The second electron miniband of an InGaAs-based superlattice with three layers in 8.5 nm

At zero in-plane momentum, an electron's envelope u(z) has H = −(d/dz) p (d/dz) + V, with p = (38.1/m) meV nm² for a relative mass m. These model layers repeat without end:

layer | material | d (nm) | V (meV) | m
1 | In0.52Al0.48As | 2 | 520 | 0.075
2 | In0.53Ga0.47As | 4 | 0 | 0.043
3 | InP | 2.5 | 240 | 0.08

Enclose miniband 2 for all Bloch vectors, in meV.

All bounds are rounded outwards (lower ones down, upper ones up). Widths, gaps and percentages come from the printed bounds.

A free (Neumann) cut lets u jump, so it can only lower the levels. A hard (Dirichlet) one forces u = 0, and can only raise them. Neither leaves any dependence on the Bloch vector. Cutting all three interfaces leaves boxes with levels V + p(jπ/d)², from j = 0 if free and j = 1 if hard. Here p ≈ 508.00, 886.05, 476.25 and pπ²/d² ≈ 1253.4, 546.56, 752.06. Rounded outwards, the free levels start 0, 240, 520 and the hard ones 547, 993, 1774.

Each level is certified by a count. A layer's solution with end values u and w gives ⟨H − E⟩ = a(u² + w²) − 2buw, where q = √(|E − V|/p), a = pq cot qd and b = pq/sin qd (hyperbolic if E < V). Adding these forms gives an exact Schur complement, a cyclic matrix in which neighbouring interfaces couple by −b (the last by +b if u is antiperiodic). So the levels below E number Σ ⌊qd/π⌋, over layers with E > V, plus that matrix's negative pivots (Wittrick–Williams).

By Floquet theory the bottom of miniband 2 is the second antiperiodic level. At E = 398.9, with p and q unrounded in the later columns:

layer | E − V | q | qd | a | b
1 | −121.1 | 0.4882 | 0.976 | 330.03 | 217.71
2 | 398.9 | 0.6710 | 2.684 | −1206.89 | 1345.37
3 | 158.9 | 0.5776 | 1.444 | 35.05 | 277.32

From the interface before layer 1, the diagonal is 365.08, −876.86, −1171.84 and the corner entry 277.32. These rounded entries have pivots 365, −1007, 0.64, of the same signs as the exact ones, so the count is 0 + 1 = 1 and the bottom is above 398.9.

The top of miniband 2 is the second periodic level. At E = 526.1:

layer | E − V | q | qd | a | b
1 | 6.1 | 0.1096 | 0.219 | 249.92 | 256.04
2 | 526.1 | 0.7706 | 3.082 | −11489.00 | 11509.27
3 | 286.1 | 0.7751 | 1.938 | −141.85 | 395.44

From the interface before layer 1, the diagonal is 108.07, −11239.08, −11630.85 and the corner entry −395.44. These rounded entries have pivots 108, −11846, −0.77, of the same signs as the exact ones, so the count is 0 + 2 = 2 and the top is below 526.1.

Bisecting on the same count gives the levels for each choice of cut:

cut at | bottom ≥ | top ≤ | excess over the last row's width | time
every interface | 240 | 993 | 492% | –
middle of layer 1 only | 396.1 | 526.2 | 2.4% | 47 ms on average
middle of layer 2 only | 159 | 608 | 253% | –
middle of layer 3 only | 388 | 625 | 86% | –
no cut | 398.95 | 526.04 | – | 32 ms

The free cut in layer 1 loses about 2.9 at the bottom. Adding γu² just after it and subtracting γu² just before it changes nothing in the uncut crystal, but makes the bound 398.27 at γ = −30, 398.95 at γ = −60 and 396.13 at γ = −120 meV nm. These γ are chosen from the uncut crystal's edge state, as about half, once and twice its p(du/dz)/u ≈ −59.8 there.

With no cut, the bottom is also at most 398.96 and the top at least 526.03, so the width lies in [127.07, 127.09]. Miniband 1 ends in [138.34, 138.35], so the gap below lies in [260.60, 260.62]. Miniband 3 starts in [630.37, 630.38], so the gap above lies in [104.33, 104.35].